Testing the textbook uncertainty estimate for a sextic potential on the line

(a) A particle on the line has H = −d²/dx² + V with V = 4x⁶ − x⁴ + 2x² (ħ²/2m = 1). E₀ is its lowest energy. The kinetic energy here is at least (1/4)/⟨x²⟩. Let C be the minimum over s > 0 of F = 1/(4s²) + V(s). Prove or refute the claim E₀ ≥ C.
(b) E₀ is its lowest energy among odd states. The kinetic energy here is at least (9/4)/⟨x²⟩. Let C be the minimum over s > 0 of F = 9/(4s²) + V(s). The rest is as in (a).

Bounds, including those on C, are rounded outwards (lower ones down, upper ones up). Gaps and percentages come from the rounded numbers as printed.

(a) The ground state has no node, so work among even states. By symmetry all formulas are written for x > 0.

Jensen's inequality would settle it if V were convex in x², but −x⁴ is concave in it. Here F = 4s⁶ − s⁴ + 2s² + 1/(4s²), and
  s²(F − 23/16) = 4s⁸ − s⁶ + 2s⁴ − 23s²/16 + 1/4 = s²(s² − 1/4)²(4s² + 1) + (9/4)(s² − 1/3)² ≥ 0
while F(7/12) = 117649/746496 − 2401/20736 + 49/72 + 36/49 < 1.458. So C is at most that, and at least 23/16 > 1.437.

For real W(x), integrating ‖ψ′ + Wψ‖² by parts gives H = A†A + U, with A = d/dx + W and U = V + W′ − W² (W(0) = 0 leaves no boundary term). As A†A ≥ 0, E₀ ≥ inf U, and a number lies under U if the difference can be written with no negative term. With W = bx³ + ax, U = (4 − b²)x⁶ − (2ab + 1)x⁴ + (−a² + 3b + 2)x² + a, and inf U is largest near a = 1.81 and b = 0.865. For W = 4x³/5 + 9x/5,
  W′ = 12x²/5 + 9/5 and W² = 16x⁶/25 + 72x⁴/25 + 81x²/25
  U = 84x⁶/25 − 97x⁴/25 + 29x²/25 + 9/5
  U − 9/5 = 84x⁶/25 − 97x⁴/25 + 29x²/25 = (84/25)x²(x² − 97/168)² + 67x²/1680 ≥ 0
so E₀ ≥ 9/5 = 1.8. That exceeds C, so the claim is true here.

Upper bound. The mean energy of any trial state is at least E₀. The state ψ = e^(−ax²/2) has ⟨xⁿ⁺²⟩/⟨xⁿ⟩ = (n + 1)/(2a), and kinetic energy a/2. So ⟨H⟩ = a/2 + 15/(2a³) − 3/(4a²) + 1/a, which has a minimum near a = 2.68, and a = 3 gives E₀ ≤ 3/2 + 5/18 − 1/12 + 1/3 = 73/36 < 2.028.

A more flexible state does better. Take ψ = (1 + 6x²/5)φ with φ = e^(−2x²), so that ψ′/φ = −24x³/5 − 8x/5. Averaging over the normalized φ², ⟨xⁿ⁺²⟩/⟨xⁿ⟩ = (n + 1)/8, so ⟨x²⟩ = 1/8, ⟨x⁴⟩ = 3/64, ⟨x⁶⟩ = 15/512, ⟨x⁸⟩ = 105/4096 and ⟨x¹⁰⟩ = 945/32768. Then
  norm = ⟨36x⁴/25 + 12x²/5 + 1⟩ = 27/400 + 3/10 + 1 = 547/400
  kinetic = ⟨576x⁶/25 + 384x⁴/25 + 64x²/25⟩ = 27/40 + 18/25 + 8/25 = 343/200
  potential = ⟨144x¹⁰/25 + 204x⁸/25 + 112x⁶/25 + 19x⁴/5 + 2x²⟩ = 1701/10240 + 1071/5120 + 21/160 + 57/320 + 1/4 = 9571/10240
and E₀ ≤ (343/200 + 9571/10240)/(547/400) < 1.938.

So 1.800 ≤ E₀ ≤ 1.938, a gap of 7.2% of the zero-point energy. Numerically (uncertified) E₀ ≈ 1.9249. On the same scale the lower bound misses it by 6.5%, and the upper bounds 2.028 and 1.938 by 5.4% and 0.68%. C ≈ 1.4494 lies below the numerical E₀ by 25% of that scale.

(b) Writing ψ = xf(|x|) makes f a radial function in 3 dimensions, with ∇²f = f″ + 2f′/x and weight x². Below, x stands for |x|.

Jensen's inequality would settle it if V were convex in x², but −x⁴ is concave in it. Here F = 4s⁶ − s⁴ + 2s² + 9/(4s²), and
  s²(F − 27/5) = 4s⁸ − s⁶ + 2s⁴ − 27s²/5 + 9/4 = (s² − 2/3)²(4s⁴ + 13s²/3 + 2) + 4(s² − 7/12)² + s²/135 ≥ 0
while F(4/5) = 16384/15625 − 256/625 + 32/25 + 225/64 < 5.435. So C is at most that, and at least 27/5 = 5.4.

For real W(x), integrating ‖f′ + Wf‖² by parts gives H = A†A + U, with A = d/dx + W and U = V + div W − W², where div W = W′ + 2W/x (it is enough to treat f that vanish near x = 0). With W = bx³ + ax, U = (4 − b²)x⁶ − (2ab + 1)x⁴ + (−a² + 5b + 2)x² + 3a, and inf U is largest near a = 2.16 and b = 0.966. For W = x³ + 11x/5,
  div W = 5x² + 33/5 and W² = x⁶ + 22x⁴/5 + 121x²/25
  U = 3x⁶ − 27x⁴/5 + 54x²/25 + 33/5
  U − 25/4 = 3x⁶ − 27x⁴/5 + 54x²/25 + 7/20 = 3x²(x² − 1)² + (3/5)(x² − 7/10)² + 7/125 ≥ 0
so E₀ ≥ 25/4 = 6.25. That exceeds C, so the claim is true here.

Upper bound. The state f = e^(−ax²/2) has ⟨xⁿ⁺²⟩/⟨xⁿ⟩ = (n + 3)/(2a), and kinetic energy 3a/2. So ⟨H⟩ = 3a/2 + 105/(2a³) − 15/(4a²) + 3/a, which has a minimum near a = 3.24, and a = 3 gives E₀ ≤ 9/2 + 35/18 − 5/12 + 1 = 253/36 < 7.028.

A more flexible state does better. Take f = (1 + 3x²/2)φ with φ = e^(−9x²/4), so that f′/φ = −27x³/4 − 3x/2. Averaging over the normalized φ², ⟨xⁿ⁺²⟩/⟨xⁿ⟩ = (n + 3)/9, so ⟨x²⟩ = 1/3, ⟨x⁴⟩ = 5/27, ⟨x⁶⟩ = 35/243, ⟨x⁸⟩ = 35/243 and ⟨x¹⁰⟩ = 385/2187. Then
  norm = ⟨9x⁴/4 + 3x² + 1⟩ = 5/12 + 1 + 1 = 29/12
  kinetic = ⟨729x⁶/16 + 81x⁴/4 + 9x²/4⟩ = 105/16 + 15/4 + 3/4 = 177/16
  potential = ⟨9x¹⁰ + 39x⁸/4 + 11x⁶/2 + 5x⁴ + 2x²⟩ = 385/243 + 455/324 + 385/486 + 25/27 + 2/3 = 1741/324
and E₀ ≤ (177/16 + 1741/324)/(29/12) = 21301/3132 < 6.802.

So 6.250 ≤ E₀ ≤ 6.802, a gap of 8.2% of the height above the bottom of the well. Numerically (uncertified) E₀ ≈ 6.7580. On the same scale the lower bound misses it by 7.5%, and the upper bounds 7.028 and 6.802 by 4.0% and 0.65%. C ≈ 5.4343 lies below the numerical E₀ by 20% of that scale.